Two electrons on a 3-sphere, between two solvable couplings

Two electrons on the surface of a 3-sphere in ℝ⁴ have H = −½(∇₁² + ∇₂²) + V, with V = 10/r along the chord r, for unit radius. For a radius of 10 bohr the energy is E/100 hartree. E is the lowest level of symmetry ³Pᵉ, whose states are functions of r times x₁y₂ − x₂y₁.

Bounds are rounded outwards (lower ones down, upper ones up), and λ's fraction of the way between the solvable couplings is rounded down. Relative errors come from the printed numbers.

Write the state as f(r) times the free state with orbital momenta 1 and 1. On f, H = 3 + K + V, and means ⟨…⟩ have the weight r⁴(4 − r²)^(3/2) on [0, 2]. Here Krᵏ = ¼k(k + 8) rᵏ − k(k + 3) rᵏ⁻². With V = λ/r and ε = E − 3, f = Σcₖrᵏ needs k(k + 3)cₖ = λcₖ₋₁ + [¼(k − 2)(k + 6) − ε]cₖ₋₂, with c₀ = 1.

To end at degree 2 the series needs ε = 5, and then c₁ = (1/4)λ, c₂ = −1/2 + (1/40)λ² and c₃ = −(19/288)λ + (1/720)λ³. The largest zero of c₃, λ² = 95/2, λ ≈ 6.89202, gives the nodeless ground state f ≈ 1 + 1.723r + 0.6875r².

To end at degree 3 the series needs ε = 33/4, and then c₁ = (1/4)λ, c₂ = −33/40 + (1/40)λ², c₃ = −(31/240)λ + (1/720)λ³ and c₄ = 429/4480 − (101/13440)λ² + (1/20160)λ⁴. The largest zero of c₄, λ² = 303/4 + √(60921/16), λ ≈ 11.7241, gives likewise f ≈ 1 + 2.931r + 2.611r² + 0.7239r³.

ε(λ) is concave, being a minimum of linear functions, and λ = 10 lies at least 0.64319 of the way from 6.89202 to 11.7241, so ε ≥ 5 + 0.64319 × 13/4 ≥ 7.090. The two exact states, used as trial states, give the tangents 5 + 3.10798 × 0.68867 ≤ 7.1404 and 33/4 − 1.7241 × 0.65885 ≤ 7.1141, whose slopes are their means of 1/r.

At λ = 10 itself, take ε = 6.94, the best from a scan, and stop at degree 3, working with exact coefficients and rounding only for display:
f ≈ 1 + 2.5r + 1.806r² + 0.35194r³
(K + V − 6.94)f ≈ 0.01580r² + 0.4610r³.
Both are positive, so Barta gives ε ≥ 6.94.
With 8.75 and degree 2:
f ≈ 1 + 2.5r + 1.625r²
(K + V − 8.75)f ≈ −6.094r².
Their signs differ everywhere, so the mean energy is lower and ε ≤ 8.75.

⟨Krᵏ⟩ = 0 and ⟨r⟩ = μ = (4096/945)/π ≈ 1.379680 give ⟨r²⟩ = 2, ⟨r³⟩ = (24/11)μ, ⟨r⁴⟩ = 14/3, ⟨r⁵⟩ = (768/143)μ and ⟨r⁶⟩ = 12. So Barta's unrounded f has ⟨f²⟩ ≈ 91.262, mean 6.94 + 0.1666470 and variance 0.001375. The series ends at degree 4 with one change of sign at λ ≈ 8.334, where the second level is therefore at least 12, and it rises with λ, so Temple subtracts 0.001375/(12 − 7.1066470).

Against the estimate ε ≈ 7.10642615 from 14 powers:
method | ε | relative error
chord | ≥ 7.090 | 0.23%
series of degree 3 | ≥ 6.94 | 2.3%
Temple | ≥ 7.106366 | 0.00085%
better tangent | ≤ 7.1141 | 0.11%
series of degree 2 | ≤ 8.75 | 23%
mean of Barta's f | ≤ 7.10665 | 0.0031%
Hence 10.106366 ≤ E ≤ 10.10665.